Counting the bound states of the well 1/(1 + r)⁸

In the continuum in three dimensions, H = −∇² + V(r) (ħ = 1, mass ½), with V(r) = −8000/(1 + r)⁸. For E = 0, −600 and −1700, limit the number N(ℓ) of levels below E with angular momentum ℓ, and the total Σ(2ℓ + 1)N(ℓ).

Limits and their constants are rounded outwards to the digits shown (lower ones down, upper ones up), before being turned into whole counts. The tables' limits and the percentages come from the printed numbers.

In t = ln r, N(ℓ) counts the levels of −d²/dt² − q below −λ², where λ = ℓ + ½ and q = r²(E − V). At E = 0, q = 8000r²/(1 + r)⁸, which peaks at r ≈ 0.33. As q ≤ 88.99 ≤ 9.5², only ℓ ≤ 8 can count (Hardy). Each nodal interval needs its own share of ∫q₊^p dt, where q₊ = max(q, 0) (Bargmann for p = 1, otherwise Glaser–Martin–Grosse–Thirring):
∫q₊ dt = 4000/21 ≈ 190.48, times 1/2, gives N ≤ 95.24/λ
∫q₊² dt = 3200000/273 ≈ 11722, times 3/16, gives N ≤ 2198/λ³
∫q₊⁴ dt ≈ 6.4903×10⁷, times 945/8192, gives N ≤ 7487000/λ⁷
∫√q₊ dt = 40√5/3 ≈ 29.814, times 2/π, gives N ≤ 18.99, as V is monotonic (Calogero–Cohn)
Solvable wells in t, with y ∝ r^b, give both limits. Pöschl and Teller's c + Ay/(1 + y)² has ⌈(√(A + b²/4) − 2√(λ² − c))/b − ½⌉ levels. A negative count means none. Interval arithmetic proves:
(a) Aimed at ℓ = 6, y = (r/0.32)^(3/2) allows q ≥ −32.16 + 480y/(1 + y)², so N ≥ ⌈14.114 − 4√(λ² + 32.16)/3⌉.
(b) Aimed at ℓ = 0, y = (r/0.27)² allows q ≥ −1.56 + 328y/(1 + y)², so N ≥ ⌈8.569 − √(λ² + 1.56)⌉.
(c) Aimed at ℓ = 6, y = (r/0.32)² allows q ≤ 12.19 + 320y/(1 + y)², so N ≤ ⌈8.459 − √(λ² − 12.19)⌉ for λ² > 12.19.
(d) Aimed at ℓ = 0, y = (r/0.27)² allows q ≤ 0.03 + 520y/(1 + y)², so N ≤ ⌈10.913 − √(λ² − 0.03)⌉.
The table has the three integral limits that depend on λ, which are to be rounded down, and the lettered ones, which are to be rounded up. Then come the range that all the limits prove, Calogero and Cohn's included, and the true N from a validated node count.
ℓ | p=1 | p=2 | p=4 | (a) | (b) | (c) | (d) | proved | N
0 | 190.5 | 17600 | 959000000 | 6.52 | 7.22 | none | 10.45 | 8–11 | 9
1 | 63.5 | 652 | 439000 | 6.29 | 6.61 | none | 9.43 | 7–10 | 8
2 | 38.1 | 141 | 12300 | 5.85 | 5.77 | none | 8.42 | 6–9 | 7
3 | 27.3 | 51.3 | 1170 | 5.22 | 4.85 | 8.22 | 7.42 | 6–8 | 6
4 | 21.2 | 24.2 | 201 | 4.46 | 3.89 | 5.62 | 6.42 | 5–6 | 5
5 | 17.4 | 13.3 | 49.2 | 3.58 | 2.92 | 4.21 | 5.42 | 4–5 | 4
6 | 14.7 | 8.01 | 15.3 | 2.61 | 1.95 | 2.98 | 4.42 | 3 | 3
7 | 12.7 | 5.22 | 5.61 | 1.57 | 0.96 | 1.83 | 3.42 | 2 | 2
8 | 11.3 | 3.58 | 2.34 | 0.48 | −0.03 | 0.71 | 2.42 | 1 | 1
The total, 285, is bracketed by 8 + 21 + 30 + 42 + 45 + 44 + 39 + 30 + 17 = 276 and 11 + 30 + 45 + 56 + 54 + 55 + 39 + 30 + 17 = 337. For ℓ ≤ 8, Bargmann alone allows 1683, and all the integrals 806. Numerically, as λ rises from ½, N drops at λ ≈ 1.283, 2.390, 3.431, 4.425, 5.386, 6.321, 7.233, 8.128 and 9.007. These have Σλ ≈ 47.604 and Σλ³ ≈ 2197.7, which are 50% and 99.99% of their Lieb–Thirring limits, 95.24 and 2198.

At E = −600, q = 200r²(40/(1 + r)⁸ − 3), which peaks at r ≈ 0.20 and vanishes at 0.382. As q ≤ 50.44 ≤ 7.5², only ℓ ≤ 6 can count. The integrals are about 74.018, 2612.5, 4691000 and 15.253, so N ≤ 37.01/λ, 489.9/λ³, 541200/λ⁷ and 9.72.
Morse's c + A(2y − y²) has ⌈(√A − √(λ² − c))/|b| − ½⌉ levels.
(a) Aimed at ℓ = 4, y = r/0.2 allows q ≥ −21.93 + 71(2y − y²), so N ≥ ⌈7.926 − √(λ² + 21.93)⌉.
(b) Aimed at ℓ = 0, y = (r/0.21)^(3/2) allows q ≥ −0.44 + 50(2y − y²), so N ≥ ⌈4.214 − 2√(λ² + 0.44)/3⌉.
(c) Aimed at ℓ = 4, y = (r/0.18)³ allows q ≤ 10.9 + 180y/(1 + y)², so N ≤ ⌈4.000 − 2√(λ² − 10.9)/3⌉ for λ² > 10.9.
(d) Aimed at ℓ = 0, y = (r/0.18)² allows q ≤ 0.03 + 212y/(1 + y)², so N ≤ ⌈6.798 − √(λ² − 0.03)⌉.
ℓ | p=1 | p=2 | p=4 | (a) | (b) | (c) | (d) | proved | N
0 | 74.1 | 3920 | 69300000 | 3.21 | 3.66 | none | 6.33 | 4–7 | 5
1 | 24.7 | 146 | 31700 | 3.008 | 3.12 | none | 5.31 | 4–6 | 4
2 | 14.9 | 31.4 | 887 | 2.61 | 2.48 | none | 4.31 | 3–5 | 3
3 | 10.6 | 11.5 | 84.2 | 2.07 | 1.83 | 3.23 | 3.31 | 3–4 | 3
4 | 8.23 | 5.38 | 14.5 | 1.43 | 1.18 | 1.97 | 2.31 | 2 | 2
5 | 6.73 | 2.95 | 3.56 | 0.70 | 0.52 | 1.07 | 1.31 | 1–2 | 1
6 | 5.70 | 1.79 | 1.11 | −0.09 | −0.15 | 0.27 | 0.31 | 0–1 | 0
The total, 82, is bracketed by 4 + 12 + 15 + 21 + 18 + 11 = 81 and 7 + 18 + 25 + 28 + 18 + 22 + 13 = 131.

At E = −1700, q = 100r²(80/(1 + r)⁸ − 17), which peaks at r ≈ 0.13 and vanishes at 0.214. As q ≤ 22.17 ≤ 5.5², only ℓ ≤ 4 can count. The integrals are about 29.116, 444.97, 152880 and 9.2400, so N ≤ 14.56/λ, 83.44/λ³, 17640/λ⁷ and 5.89.
(a) Aimed at ℓ = 0, y = (r/0.13)^(3/2) allows q ≥ −0.53 + 22(2y − y²), so N ≥ ⌈2.626 − 2√(λ² + 0.53)/3⌉.
(b) Aimed at ℓ = 3, y = (r/0.12)³ allows q ≤ 4.87 + 72y/(1 + y)², so N ≤ ⌈2.373 − 2√(λ² − 4.87)/3⌉ for λ² > 4.87.
(c) Aimed at ℓ = 0, y = (r/0.095)^(5/2) allows q ≤ 0.19 + 112y/(1 + y)², so N ≤ ⌈3.763 − 4√(λ² − 0.19)/5⌉.
ℓ | p=1 | p=2 | p=4 | (a) | (b) | (c) | proved | N
0 | 29.2 | 668 | 2260000 | 2.03 | none | 3.57 | 3–4 | 3
1 | 9.71 | 24.8 | 1040 | 1.51 | none | 2.62 | 2–3 | 2
2 | 5.83 | 5.35 | 28.91 | 0.89 | 1.59 | 1.80 | 1–2 | 1
3 | 4.16 | 1.95 | 2.75 | 0.24 | 0.57 | 0.99 | 1 | 1
4 | 3.24 | 0.92 | 0.48 | −0.42 | −0.24 | 0.18 | 0 | 0
The total, 21, is bracketed by 3 + 6 + 5 + 7 = 21 and 4 + 9 + 10 + 7 = 30.